Conditions for an energy difference from 2-RDM bounds: one B=C bond and one C–H σ bond of the anion [CH2-]BC

The anion C₂H₆B⁻ (SMILES [CH2-]BC, with its heavy atoms numbered from the left). Bond lengths in Å: C1–B 1.43; C1–H4 1.10. We keep 6 electrons in 6 localized RHF/6-31G* orbitals, and freeze the other 18. Filled in the mean field: 1 = σ(C1–B), 2 = σ(C1–H4), 3 = π(C1–B). Empty: 4 = π*(C1–B), 5 = σ*(C1–H4), 6 = σ*(C1–B).

H = Σ h_pq E_pq + ½ Σ (pq|rs)(E_pq E_rs − δ_qr E_ps), where E_pq = a_p†a_q + b_p†b_q, and a and b annihilate up and down electrons. Our bounds are for this finite model, defined by these rounded integrals, with h_pq = h_qp, (pq|rs) = (qp|rs) = (rs|pq) and all others zero. Repulsion integrals under 8 were replaced by their mean field. All energies are in millihartree.
h11 = −2796, h22 = −2589, h33 = −2115, h44 = −1677, h55 = −1808, h66 = −1577, h12 = −145, h15 = −29, h16 = −315, h25 = −335, h26 = −50, h34 = −328, h56 = −64
(11|11) = 697, (11|22) = 394, (11|33) = 477, (11|44) = 455, (11|55) = 433, (11|66) = 606, (22|22) = 674, (22|33) = 384, (22|44) = 330, (22|55) = 633, (22|66) = 378, (33|33) = 431, (33|44) = 399, (33|55) = 399, (33|66) = 443, (44|44) = 443, (44|55) = 347, (44|66) = 457, (55|55) = 645, (55|66) = 415, (66|66) = 578
(12|12) = 14, (13|13) = 64, (14|14) = 21, (15|15) = 26, (16|16) = 121, (23|23) = 22, (24|24) = 15, (25|25) = 155, (26|26) = 14, (34|34) = 101, (35|35) = 16, (36|36) = 24, (45|45) = 14, (46|46) = 38, (56|56) = 21
(11|15) = −18, (11|16) = 56, (11|25) = 103, (11|26) = 21, (11|34) = 36, (11|56) = −8, (22|12) = 22, (22|15) = 34, (22|16) = 85, (22|34) = 108, (33|12) = 10, (33|16) = 49, (33|25) = 80, (33|26) = 8, (33|34) = 58, (44|25) = 71, (44|26) = 12, (44|34) = −9, (55|12) = 15, (55|15) = 23, (55|16) = 103, (55|25) = 8, (55|34) = 114, (55|56) = −11, (66|15) = −15, (66|16) = 37, (66|25) = 99, (66|26) = 16, (66|34) = 20, (66|56) = −11
(12|15) = 16, (12|16) = 10, (12|25) = 11, (12|26) = 9, (12|34) = 9, (12|56) = 12, (13|23) = 16, (13|24) = 15, (13|35) = 11, (13|45) = 13, (13|46) = 42, (14|36) = 22, (15|26) = 10, (15|56) = 18, (16|25) = 41, (16|34) = 83, (16|56) = −11, (23|24) = 18, (23|35) = 16, (23|45) = 15, (23|46) = 8, (24|35) = 13, (24|45) = 13, (24|46) = 9, (25|34) = 36, (26|56) = 14, (34|56) = −9, (35|45) = 14

Let Δ be the energy of the lowest doublet with 5 electrons less that of the lowest singlet with 6, which is an ionization energy within these orbitals. The difference of two lower bounds only estimates Δ. A rigorous window takes each lower bound against the other state's upper bound, so its width is the sum of the two gaps. Which conditions narrow it? The variational 2-RDM (two-electron reduced density matrix) lower bound, or bootstrap, is a semidefinite program. Its unknowns are the one- and two-body moments (expectation values), and it minimizes ⟨H⟩ under conditions that the true state meets. The moments that it finds, the minimizer, need not be those of any state. They can be taken real, and averaged over spin rotations and the changes of orbitals' signs that leave H unchanged. For an open shell, averaging over rotations makes the program smaller but the bound weaker. We start with the sum rules ⟨N⟩ = 6, ⟨E_pq N⟩ = 6⟨E_pq⟩ and ⟨S²⟩ = 0 for the singlet, or ⟨N⟩ = 5, ⟨E_pq N⟩ = 5⟨E_pq⟩ and ⟨S²⟩ = ¾ for the doublet, and with ⟨O†O⟩ ≥ 0 for every O that removes two electrons (the P condition), adds two (Q) or moves one (G). At each step we try further conditions, going on to larger ones, up to a limit, if none gains much. We shortlist them by their results, and from that list keep for both states the cheapest that narrows the window at least nine tenths as much as the best. Where a cost differs between the states we give the larger.

For orbital 1, say, α1 = a1†a1, β1 = b1†b1, α1′ = 1 − α1, n1 = E11, m1 = 2 − n1, q1 = n1 − 1, S1 is its spin, and z1, s1 and d1 project on zero, single and double occupation. Numbers are computed in floating point unless they are called proved. Proved bounds are rounded outwards. Unproved energies and gains can be off by 1 in their last digit, as we round them so that they add up. Working uses the printed numbers, an expectation value given without working uses the unrounded moments, and a 0 may be a small number rounded.

The upper bounds come from trial states. Their main configurations are given as the number of electrons in each orbital, with their weights rounded down.
With 6 electrons, the lowest singlet eigenvector is at −8429.477, with 222000 95.9%, 220200 1.8%, 202020 0.74%, 121101 0.68%, 022002 0.24%, 211110 0.15%.
With 5 electrons, the lowest doublet eigenvector is at −8379.097, with 221000 95.9%, 220100 1.5%, 211010 0.86%, 201020 0.69%, 120101 0.29%, 021002 0.24%.
They put Δ at 50.380.

Step 1. P, Q and G leave gaps of 3.293 and 5.668. So the difference of the two lower bounds has an error of −2.375, and the window on Δ has width 8.961.

We look at the singlet. We show a few of the moments, rounded, in units of 10⁻⁴. We mostly pick ones that differ a lot from the trial state's, or that a test below depends on.
moment | meaning | trial state | minimizer
d5 | σ*(C1–H4) doubly occupied | 79 | 96
n4 | electrons in π*(C1–B) | 478 | 529
m2n4 | holes in σ(C1–H4) times electrons in π*(C1–B) | 28 | 83
n4n5 | electrons in π*(C1–B) times electrons in σ*(C1–H4) | 26 | 90
E52² | a pair from σ(C1–H4) to σ*(C1–H4) | −1744 | −1861
E32E54 | electrons from σ(C1–H4) to π(C1–B) and from π*(C1–B) to σ*(C1–H4) | −192 | −255
E41E63 | electrons from σ(C1–B) to π*(C1–B) and from π(C1–B) to σ*(C1–B) | 103 | −17
Against the trial state, the minimizer changes the terms of H that move no electrons by +4.47. Among the others, it saves most on moving two electrons from σ(C1–B) and π(C1–B) to π*(C1–B) and σ*(C1–B) (−2.19), then a pair from σ(C1–H4) to σ*(C1–H4) (−1.81), then a pair from π(C1–B) to π*(C1–B) (−1.05).
With K = n4 + n5 + n6 electrons excited, ⟨K(K − 1)⟩/⟨K⟩ would be 1 for double excitations alone. It is 1.03 in the trial state and 1.34 in the minimizer, whose excitations come in larger bunches.

To find the numbered tests, we scan thousands of simple inequalities at the minimizer, and pick a few that it breaks, favouring short ones with a large estimated gain. For contrast, we sometimes add one that it meets.

Erdahl's T2 condition is ⟨O†O + OO†⟩ ≥ 0 for any sum O of products of a creator followed by two annihilators. The three-body terms cancel.
(1) This tests the amplitude for moving two electrons from σ(C1–H4) and π*(C1–B) to π(C1–B) and σ*(C1–H4) with the T2 operators u = b5†a2a5, v = b4†a3a5 and w = b5†a3a4, writing (u,v) for ⟨u†v + vu†⟩.
(u,u) = ⟨α2α5β5′ + α2′α5′β5⟩ = ⟨½ n5 − d5 + ⅔ S2·S5⟩ = ½(200) − 96 + ⅔(−5) ≈ 0.7
(v,v) = ⟨α3β4′α5 + α3′β4α5′⟩ = ⟨½ n5 + ¼ m3n4 − ¼ m3n5 − ¼ n4n5 + ⅓ S3·S4 + ⅓ S3·S5 + ⅓ S4·S5⟩ = ½(200) + ¼(956) − ¼(79) − ¼(90) + ⅓(−47) + ⅓(1) + ⅓(−9) ≈ 278
(w,w) = ⟨α3α4β5′ + α3′α4′β5⟩ = ⟨½ n4 − ¼ m3n4 + ¼ m3n5 − ¼ n4n5 + ⅓ S3·S4 + ⅓ S3·S5 + ⅓ S4·S5⟩ = ½(529) − ¼(956) + ¼(79) − ¼(90) + ⅓(−47) + ⅓(1) + ⅓(−9) ≈ 4.4
(u,v) = ⟨−a3†b5†b4a2⟩ = ⟨−⅓ E32E54 − ⅙ E52E34⟩ = −⅓(−255) − ⅙(153) = 59.5
(u,w) = ⟨a2†a5†a4a3⟩ = ⟨⅙ E23E54 − ⅙ E53E24⟩ = ⅙(−9) − ⅙(−10) ≈ 0.2
(v,w) = ⟨−a5†b5†b4a4⟩ = ⟨−½ E54²⟩ = −½(37) = −18.5
For O = 5u − v − w, (O,O) = 25(0.7) + 278 + 4.4 − 10(59.5) − 10(0.2) + 2(−18.5) ≈ −334, which is impossible. The trial state gives 49.

We look at the doublet.
moment | meaning | trial state | minimizer
d6 | σ*(C1–B) doubly occupied | 27 | 33
m1m2 | holes in σ(C1–B) times holes in σ(C1–H4) | 16 | 115
m2n5 | holes in σ(C1–H4) times electrons in σ*(C1–H4) | 387 | 455
S3·S6 | spin correlation of π(C1–B) and σ*(C1–B) | 2 | 29
E41E63 | electrons from σ(C1–B) to π*(C1–B) and from π(C1–B) to σ*(C1–B) | 94 | −154
Against the trial state, the minimizer changes the terms of H that move no electrons by +6.03. Among the others, it saves most on moving two electrons from σ(C1–B) and π(C1–B) to π*(C1–B) and σ*(C1–B) (−3.21), then a pair from σ(C1–H4) to σ*(C1–H4) (−1.91), then a pair from σ(C1–B) to σ*(C1–B) (−1.32).

(2) The spin of π(C1–B) can couple to σ*(C1–B) only while that holds one electron, and S3·S6 is −¾ in a singlet and ¼ in a triplet. So S3·S6 ≤ ¼ s6.
⟨¼ s6 − S3·S6⟩ = ¼(62) − 29 = −13.5, which is impossible. The trial state gives 10.6. Mixing in 13.5/24.1 ≈ 56% of the trial state would repair it, so alone it can close at most that much of the gap.

(3) An odd number of electrons in σ(C1–H4), σ*(C1–H4) and σ*(C1–B) leaves a net spin. With Y = m2 − n5 − n6 + 1 and T = S2 + S5 − S6, Y + 2Tz is odd, so its square is at least 1, and averaging over rotations gives 3Y² + 4T² ≥ 3.
⟨Y²⟩ = ⟨1 + 3 m2 − n5 − n6 + 2 z2 + 2 d5 + 2 d6 − 2 m2n5 − 2 m2n6 + 2 n5n6⟩ = 10000 + 3(287) − 269 − 129 + 2(99) + 2(92) + 2(33) − 2(455) − 2(75) + 2(20) = 9891
⟨T²⟩ = ⟨¾ s2 + ¾ s5 + ¾ s6 + 2 S2·S5 − 2 S2·S6 − 2 S5·S6⟩ = ¾(89) + ¾(84) + ¾(62) + 2(−58) − 2(11) − 2(2) ≈ 34
⟨3Y² + 4T² − 3⟩ = 3(9891) + 4(34) − 30000 = −191, which is impossible. The trial state gives 265. So alone it can close at most 191/456 ≈ 42% of the gap.

T1 is like T2, but for products of three annihilators. T2′ extends T2 by letting each of its two squares add its own single annihilators, on any of the same orbitals, to O. Braces limit O to some orbitals. Three sets in braces give the orbitals for each of O's three factors. Doublet or quartet limits O to that spin. We can ask that a few orbitals have a positive reduced density matrix, with only the electron numbers and spins that the other orbitals can complete. Its higher moments are new unknowns, shared with any other condition on those orbitals.
A condition's cost is its number of Lagrange multipliers: one for an equation or inequality, and r(r + 1)/2 for each spin block with r rows, which makes 2034 for P, Q and G. Its gain is the rise in the bound when we add it and solve again.
To search for good orbitals for a type of condition, we estimate the gains of many choices for one state, solve with up to three of the most promising, and list the best for that state. Other candidates may just take the orbitals of a numbered test. In all we solve with 28 conditions, and list 13. From a long list like this one we also drop some at random, but never the best of all for that state.
condition | cost | singlet's gain | doublet's gain | error | width
(3) alone | 1 | 0.003 | 0.063 | −2.315 | 8.895
(2) alone | 1 | 0.007 | 0.149 | −2.233 | 8.805
(1) with any coefficients | 6 | 0.607 | 0.004 | −2.978 | 8.350
(2) for every choice of orbitals | 30 | 0.042 | 0.157 | −2.260 | 8.762
T2 on {4,5}†{5}{2,3} | 46 | 0.391 | 0.006 | −2.760 | 8.564
density matrix of {2,5,6} | 105 | 0.300 | 0.251 | −2.424 | 8.410
quartet T2 on {1,2,5}†{1,5,6}{2,5,6} | 171 | 0.151 | 0.362 | −2.164 | 8.448
T2 on {4,5}†{2,3}{4,5} | 172 | 0.695 | 0.028 | −3.042 | 8.238
T2 on {1,2,5}†{3}{1,2,5} | 216 | 0.024 | 0.504 | −1.895 | 8.433
T1 on {1,2,5,6} | 220 | 0.711 | 0.643 | −2.443 | 7.607
density matrices of {1,2,5}, {1,3,6} and {3,4,6} | 315 | 0.681 | 0.897 | −2.159 | 7.383
T1 on {1,5}{2,3,5}{1,2,3,6} | 480 | 0.987 | 1.190 | −2.172 | 6.784
T2′ on {1,3}†{5,6}{1,2,5} | 583 | 0.062 | 0.676 | −1.761 | 8.223
We keep T1 on {1,5}{2,3,5}{1,2,3,6}, and the gaps become 2.306 and 4.478.

Step 2. The doublet has the larger gap.
moment | meaning | trial state | minimizer
s3 | π(C1–B) singly occupied | 9801 | 9827
m1m2 | holes in σ(C1–B) times holes in σ(C1–H4) | 16 | 96
m2n4 | holes in σ(C1–H4) times electrons in π*(C1–B) | 21 | 108
S4·S6 | spin correlation of π*(C1–B) and σ*(C1–B) | −12 | −30
E41E63 | electrons from σ(C1–B) to π*(C1–B) and from π(C1–B) to σ*(C1–B) | 94 | −182

The negative eigenvalues of the whole T1 matrix, over spin orbitals, add up to −429 in those units, with most weight on products of the orbitals 235 (12%), 133 (7%), 334 (7%) and 125 (7%). Those of T2 add up to −2569, led by 2†23 (4%), 5†35 (3%), 3†25 (3%) and 2†25 (3%).

(4) This tests the amplitude for moving two electrons from σ(C1–B) and π(C1–B) to π*(C1–B) and σ*(C1–B) with the T2 operators u = E63a3, v = E42a4 and w = E13a4.
(u,u) = ⟨½ + ½ q3 − ½ s3 − ½ q3n6⟩ = 5000 + ½(−171) − ½(9827) − ½(−32) = 17
(v,v) = ⟨n4 − d4 − 2 S2·S4⟩ = 232 − 13 − 2(−15) = 249
(w,w) = ⟨1 − ½ m1 − q3 − ½ n4 + ½ m1q3 + ½ m1n4 + ½ q3n4 − 2 S1·S3⟩ = 10000 − ½(144) − (−171) − ½(232) + ½(−32) + ½(115) + ½(−170) − 2(−5) = 9949.5
(u,v) = 0
(u,w) = ⟨−½ E41E63 − ½ E61E43⟩ = −½(−182) − ½(−794) = 488
(v,w) = ⟨E31E42⟩ = −695
For O = 17u − 3v − w, (O,O) = 289(17) + 9(249) + 9949.5 − 102(0) − 34(488) + 6(−695) = −3658.5, which is impossible. The trial state gives 6196. So alone it can close at most 3658.5/9854.5 ≈ 37% of the gap.

(5) This tests the amplitude for moving two electrons from σ(C1–B) and σ*(C1–B) to π*(C1–B) with the T2 operators u = b6†a4a6, v = b1†a1a4 and w = b4†a1a6.
(u,u) = ⟨α4α6β6′ + α4′α6′β6⟩ = ⟨½ n6 − d6 + ⅔ S4·S6⟩ = ½(119) − 31 + ⅔(−30) = 8.5
(v,v) = ⟨α1β1′α4 + α1′β1α4′⟩ = ⟨½ m1 − z1 + ⅔ S1·S4⟩ = ½(144) − 46 + ⅔(11) ≈ 33
(w,w) = ⟨α1β4′α6 + α1′β4α6′⟩ = ⟨½ n6 + ¼ m1n4 − ¼ m1n6 − ¼ n4n6 + ⅓ S1·S4 + ⅓ S1·S6 + ⅓ S4·S6⟩ = ½(119) + ¼(115) − ¼(191) − ¼(75) + ⅓(11) + ⅓(−29) + ⅓(−30) = 5.75
(u,v) = ⟨a1†b6†b1a6⟩ = ⟨−⅔ S1·S6⟩ = −⅔(−29) ≈ 19.3
(u,w) = ⟨−a4†b4†b6a1⟩ = ⟨−½ E41E46⟩ = −½(−17) = 8.5
(v,w) = ⟨−a4†b4†b1a6⟩ = ⟨−½ E41E46⟩ = −½(−17) = 8.5
For O = 2u − v − w, (O,O) = 4(8.5) + 33 + 5.75 − 4(19.3) − 4(8.5) + 2(8.5) = −21.45, which is impossible. The trial state gives 24.6.

We solve with 27 conditions, and list 11.
condition | cost | singlet's gain | doublet's gain | error | width
(4) alone | 1 | 0.000 | 0.059 | −2.113 | 6.725
(4) with any coefficients | 6 | 0.000 | 0.060 | −2.112 | 6.724
T1 on {2,3,5} | 37 | 0.000 | 0.038 | −2.134 | 6.746
density matrix of {2,3,5} | 105 | 0.066 | 0.323 | −1.915 | 6.395
density matrix of {1,4,6} | 105 | 0.118 | 0.176 | −2.114 | 6.490
T2 on {1,4,6}†{1,4}{1,6} | 276 | 0.024 | 0.043 | −2.153 | 6.717
quartet T2 on {2,3,4,5,6}†{2,4,5}{3,4,5} | 465 | 0.686 | 0.432 | −2.426 | 5.666
T1 on {1,2,3,4,5} | 875 | 0.736 | 0.899 | −2.009 | 5.149
T2 on {1,2,4,5}†{2,5}{3,4,5} | 1200 | 0.658 | 0.876 | −1.954 | 5.250
quartet T2 on {2,3,4,5,6} | 1275 | 0.821 | 0.705 | −2.288 | 5.258
T1 on {1,2,4}{1,2,3,4}{2,3,4,5,6} | 1411 | 1.138 | 1.434 | −1.876 | 4.212
We keep T1 on {1,2,4}{1,2,3,4}{2,3,4,5,6}, and the gaps become 1.168 and 3.044.

Step 3. The doublet has the larger gap.
moment | meaning | trial state | minimizer
m1m2 | holes in σ(C1–B) times holes in σ(C1–H4) | 16 | 99
m1n6 | holes in σ(C1–B) times electrons in σ*(C1–B) | 155 | 183
m2n4 | holes in σ(C1–H4) times electrons in π*(C1–B) | 21 | 85
E31E42 | electrons from σ(C1–B) to π(C1–B) and from σ(C1–H4) to π*(C1–B) | −285 | −605
E41E63 | electrons from σ(C1–B) to π*(C1–B) and from π(C1–B) to σ*(C1–B) | 94 | −119

(6) This tests the amplitude for moving two electrons from σ(C1–B) and σ*(C1–H4) to σ(C1–H4) and σ*(C1–B) with the T2 operators u = a2†a1a6, v = b1†b2a6 and w = b5†a6b6.
(u,u) = ⟨α1α2′α6 + α1′α2α6′⟩ = ⟨½ m1 − ¼ m1m2 − ¼ m1n6 + ¼ m2n6 − ⅓ S1·S2 + ⅓ S1·S6 − ⅓ S2·S6⟩ = ½(135) − ¼(99) − ¼(183) + ¼(51) − ⅓(−4) + ⅓(−28) − ⅓(7) ≈ −0.6, which is already impossible
(v,v) = ⟨β1′β2α6 + β1β2′α6′⟩ = ⟨½ m2 − ¼ m1m2 + ¼ m1n6 − ¼ m2n6 − ⅓ S1·S2 + ⅓ S1·S6 − ⅓ S2·S6⟩ = ½(288) − ¼(99) + ¼(183) − ¼(51) − ⅓(−4) + ⅓(−28) − ⅓(7) ≈ 142
(w,w) = ⟨β5′α6β6 + β5α6′β6′⟩ = ⟨½ n5 + d6 − ½ n5n6⟩ = ½(256) + 31 − ½(16) = 151
(u,v) = ⟨a2†b2†b1a1⟩ = ⟨½ E21²⟩ = ½(25) = 12.5
(u,w) = ⟨−a2†b6†b5a1⟩ = ⟨−⅓ E21E65 − ⅙ E61E25⟩ = −⅓(−122) − ⅙(140) ≈ 17.3
(v,w) = ⟨−b1†b6†b5b2⟩ = ⟨−⅙ E12E65 + ⅙ E62E15⟩ = −⅙(−4) + ⅙(−9) ≈ −0.8
For O = 9u − v − w, (O,O) = 81(−0.6) + 142 + 151 − 18(12.5) − 18(17.3) + 2(−0.8) ≈ −294, which is impossible. The trial state gives 725.

(7) This tests the amplitude for moving an electron from σ(C1–H4) to σ*(C1–B) with the T2′ operators u = E26a1, v = E21a6 and w = a6E61.
(u,u) = ⟨m1 − ½ m1m2 − ½ m1n6 + ½ m2n6 − 2 S2·S6⟩ = 6
(v,v) = ⟨m1 − ½ m1m2 − ½ m1n6 + ½ m2n6 − 2 S1·S2⟩ = 27
(w,w) = ⟨1 − d6 − 2 S1·S6⟩ = 10025
(u,v) = ⟨−½ m1 + ¼ m1m2 + ¼ m1n6 − ¼ m2n6 + S1·S2 − S1·S6 + S2·S6⟩ = 21
(u,w) = ⟨E62 − ½ E62n6 − ½ E61E12⟩ = 259
(v,w) = ⟨−½ E62 − ½ E62n6 + E61E12⟩ = −134
For O = 20u − 11v − w, (O,O) = 400(6) + 121(27) + 10025 − 440(21) − 40(259) + 22(−134) = −6856, which is impossible. The trial state gives 15704.

(8) X = m2 − n5, or 2 less the electrons in σ(C1–H4) and σ*(C1–H4), takes integer values, so X² ≥ X.
⟨X⟩ = ⟨m2 − n5⟩ = 33
⟨X²⟩ = ⟨m2 + n5 + 2 z2 + 2 d5 − 2 m2n5⟩ = 40
⟨½X(X − 1)⟩ = ½(40) − ½(33) = 3.5, so it holds. The trial state gives 8.3.

We solve with 16 conditions, and list 10.
condition | cost | singlet's gain | doublet's gain | error | width
(8) for every choice of orbitals | 15 | 0.000 | 0.000 | −1.876 | 4.212
T2′ on {2,6}†{1}{6} | 58 | 0.000 | 0.039 | −1.837 | 4.173
density matrix of {1,2,6} | 105 | 0.001 | 0.146 | −1.731 | 4.065
(7) for every choice of orbitals | 120 | 0.000 | 0.027 | −1.849 | 4.185
T2 on {1,2,5}†{6}{1,2,6} | 141 | 0.000 | 0.075 | −1.801 | 4.137
quartet T2 on {1,2,3,6}†{1,4,6}{2,4,6} | 300 | 0.007 | 0.160 | −1.723 | 4.045
density matrix of {1,2,5,6} | 860 | 0.438 | 0.930 | −1.384 | 2.844
quartet T2 on {1,2,3,4,6} | 1275 | 0.198 | 0.399 | −1.675 | 3.615
T1 on {1,2,3}{1,2,3,5}{2,3,4,5,6} | 1411 | 0.302 | 0.501 | −1.677 | 3.409
T1 on {2,3,6}{2,4,5}{1,2,4,5,6} | 1446 | 0.264 | 0.407 | −1.733 | 3.541
We keep the density matrix of {1,2,5,6}, and the gaps become 0.730 and 2.114.

Step 4. The doublet has the larger gap.
moment | meaning | trial state | minimizer
m1m2 | holes in σ(C1–B) times holes in σ(C1–H4) | 16 | 50
m1n4 | holes in σ(C1–B) times electrons in π*(C1–B) | 46 | 83
S4·S6 | spin correlation of π*(C1–B) and σ*(C1–B) | −12 | −21
E31E42 | electrons from σ(C1–B) to π(C1–B) and from σ(C1–H4) to π*(C1–B) | −285 | −538
E41E63 | electrons from σ(C1–B) to π*(C1–B) and from π(C1–B) to σ*(C1–B) | 94 | −83

We solve with 15 conditions, and list 10.
condition | cost | singlet's gain | doublet's gain | error | width
quartet T2 on {1,2,3,6}†{1,4,6}{2,4,6} | 300 | 0.000 | 0.061 | −1.323 | 2.783
T2 on {2,3,4}†{1,4,6}{1,4,6} | 423 | 0.000 | 0.063 | −1.321 | 2.781
density matrix of {2,3,4,5} | 860 | 0.141 | 0.491 | −1.034 | 2.212
density matrix of {1,3,4,6} | 860 | 0.103 | 0.515 | −0.972 | 2.226
T1 on {1,2,3}{1,2,3,5}{2,3,4,5,6} | 1411 | 0.096 | 0.301 | −1.179 | 2.447
all of T1 | 2695 | 0.224 | 0.676 | −0.932 | 1.944
quartet T2 on {1,2,3,4,5}†{1,3,4,5,6}{2,3,4,5,6} | 2850 | 0.262 | 0.332 | −1.314 | 2.250
quartet T2 on {1,2,4,5,6}†{1,3,4,5,6}{2,3,4,5,6} | 2850 | 0.201 | 0.392 | −1.193 | 2.251
T2 on {1,2,3,4,6}†{1,3,4,6}{1,3,4,6} | 3705 | 0.024 | 0.270 | −1.138 | 2.550
T2 on {1,2,3,4,6} | 9150 | 0.140 | 0.487 | −1.037 | 2.217
We keep all of T1, and the gaps become 0.506 and 1.438.

Step 5. The doublet has the larger gap.
moment | meaning | trial state | minimizer
m1m2 | holes in σ(C1–B) times holes in σ(C1–H4) | 16 | 40
m2n4 | holes in σ(C1–H4) times electrons in π*(C1–B) | 21 | 47
S3·S6 | spin correlation of π(C1–B) and σ*(C1–B) | 2 | 9
E31E42 | electrons from σ(C1–B) to π(C1–B) and from σ(C1–H4) to π*(C1–B) | −285 | −501
E41E63 | electrons from σ(C1–B) to π*(C1–B) and from π(C1–B) to σ*(C1–B) | 94 | −26

We solve with 6 conditions, and list 4.
condition | cost | singlet's gain | doublet's gain | error | width
density matrix of {1,2,3,4} | 860 | 0.064 | 0.439 | −0.557 | 1.441
T2 on {1,2,3,4,5,6}†{2,3,4}{2,3,4} | 1656 | 0.000 | 0.101 | −0.831 | 1.843
quartet T2 on {1,2,4,5,6}†{1,3,4,5,6}{2,3,4,5,6} | 2850 | 0.067 | 0.133 | −0.866 | 1.744
quartet T2 | 4095 | 0.091 | 0.172 | −0.851 | 1.681
We keep the density matrix of {1,2,3,4}, and the gaps become 0.442 and 0.999.

Step 6. The doublet has the larger gap.
moment | meaning | trial state | minimizer
q3 | excess electrons in π(C1–B) | −187 | −173
m1m2 | holes in σ(C1–B) times holes in σ(C1–H4) | 16 | 36
m2n4 | holes in σ(C1–H4) times electrons in π*(C1–B) | 21 | 44
E41E63 | electrons from σ(C1–B) to π*(C1–B) and from π(C1–B) to σ*(C1–B) | 94 | 3
E52E43 | electrons from σ(C1–H4) to σ*(C1–H4) and from π(C1–B) to π*(C1–B) | −189 | −252

We solve with 5 conditions, and list 2.
condition | cost | singlet's gain | doublet's gain | error | width
density matrix of {1,3,4,6} | 860 | 0.070 | 0.274 | −0.353 | 1.097
quartet T2 on {1,3,4,5,6} | 1275 | 0.008 | 0.030 | −0.535 | 1.403
We keep the density matrix of {1,3,4,6}, and the gaps become 0.372 and 0.725.

For comparison, P, Q and G would leave 0.622 and 1.940 with all of T1 at a cost of 2695, or 0.074 and 0.112 with all of T2′ at a cost of 30201.

For the member of the multiplet with Sz = S, which S₊ annihilates, instead of the average over rotations, P, Q and G alone would cost 5772 and leave an energy gap of 2.151 for the doublet.

For the conditions that we kept, the Lagrange multipliers write H as a constant plus terms with nonnegative expectation values (a sum-of-squares certificate, too long to print). Rounding them and the trial states, checking in exact arithmetic and rounding the result outwards proves −8429.849 ≤ E(singlet) ≤ −8429.476 and −8379.822 ≤ E(doublet) ≤ −8379.096.
So 49.654 ≤ Δ ≤ 50.753.